Sum-rule bounds on the Van Vleck susceptibility of carbon monosulfide

Carbon monosulfide, CS, has a bond of 1.53 Å, with z pointing from C to S. Ĥ is the Coulomb Hamiltonian of 10 electrons (12 more are frozen) in 10 orbitals: 5σ² 6σ² 7σ² 2π⁴ of Hartree–Fock (RHF) in aug-cc-pVDZ, and the 5 virtual combinations spanning their coupled response to a magnetic field along x. Its rounded integrals define a finite-basis problem, not the continuum one. Energies are in Eh, with totals counted from E(RHF) = −435.334 Eh. The Fock levels are 5σ −1.110 (59% on S), 6σ −0.694 (67% on S), 7σ −0.472 (78% on C), 2π −0.466 (72% on S), v₁ 0.065 (71% on C), v₂ 0.448, v₃ 0.561, v₄ 0.852 and v₅ 0.861. Percentages are uncertified weights of orbitals on atoms and, below, of vectors in excitations i → a of the RHF determinant (only the largest are listed).

ψ is the lowest of 5048 ¹A₁ states (in C₂v). An excited state n, at ω above it, has strength s = |⟨n|L_x|ψ⟩|², with the electrons' angular momentum taken about the centre of nuclear charge. Bound ξ_xx = ½Σs/ω in atomic units, from the sums m_k = Σsωᵏ, which are expectation values in ψ, and a sharp floor under ω. Bounds are rounded outwards. Widths are taken from the printed bounds; other table entries, intermediate steps and diagnostics use unrounded values.

L_x takes ψ into 4948 excited ¹B₂ states, as 51% 7σ → v₁, 14% 7σ → v₃ and 10% 2π → v₂. The lowest (90% 7σ → v₁) has ω ≥ Δ = 0.193. Both ψ and Δ come from an untimed diagonalization, and are then verified. The sums are m₀ = 5.89453, m₁ = 3.28640, m₂ = 2.89062 and m₃ = 3.23672. Putting every ω at Δ gives Unsöld's ξ_xx ≤ ½m₀/Δ = 2.9473/0.193 ≈ 15.3. The mean is a₁ = m₁/m₀ = 0.55753, so by convexity ξ_xx ≥ 2.9473/0.55753 ≈ 5.28. With the variance b₁² = m₂/m₀ − a₁² ≈ 0.17955, the worst case is a 2×2 matrix with elements a₁, b₁ and a* that has one level at Δ. That needs a* = 0.193 + 0.17955/(0.55753 − 0.193) ≈ 0.69, so ξ_xx ≤ 2.9473/(0.55753 − 0.17955/0.6855) ≈ 10. From m₃ the true element is a₂ ≈ 0.9780, and 2.9473/(0.55753 − 0.17955/0.9780) ≈ 7.88 is a lower bound again. In general the sums through m_2k fix k Lanczos steps, and ξ_xx = ½m₀/(a₁ − b₁²/(a₂ − b₂²/…)). As the derivatives of 1/ω alternate in sign, this is too low when cut off after a_k (Gauss), and too high when closed by the a* that puts a pole at Δ (Radau):
k | a_k | b_k | a* | ξ_xx ≥ | ≤ | width/middle
1 | 0.5575 | 0.4237 | 0.6855 | 5.28 | 9.97 | 62%
2 | 0.9780 | 0.5130 | 1.093 | 7.88 | 9.39 | 17%
3 | 1.505 | 0.7287 | 1.482 | 8.82 | 9.28 | 5.1%
4 | 2.091 | 0.9062 | 1.542 | 9.10 | 9.25 | 1.6%
5 | 2.401 | 1.193 | 1.848 | 9.183 | 9.236 | 0.58%
6 | 2.913 | 1.294 | 1.765 | 9.209 | 9.231 | 0.24%
7 | 3.319 | 1.549 | 1.737 | 9.2175 | 9.2272 | 0.11%
8 | 3.459 | 1.908 | 2.308 | 9.2205 | 9.2257 | 0.056%
9 | 4.213 | 2.157 | 2.634 | 9.2221 | 9.2250 | 0.031%

The 9 steps take 230 ms. At k = 2, Gauss puts the rounded strengths 4.257 at 0.295 and 1.637 at 1.241, and Radau 2.976 at 0.193, 2.474 at 0.803 and 0.445 at 1.633. The uncertified spectrum's main lines are 2.79 at 0.194 (90% 7σ → v₁), 0.614 at 0.596 (82% 2π → v₂) and 0.625 at 0.720 (73% 7σ → v₃). Radau's pole at Δ gives 82% of its bound, and the real level 78% of ξ_xx. The upper side has 11% of the unrounded slack.

For comparison, coupled Hartree–Fock with all electrons and all of aug-cc-pVDZ gives ξ_xx = 10.9 (uncertified).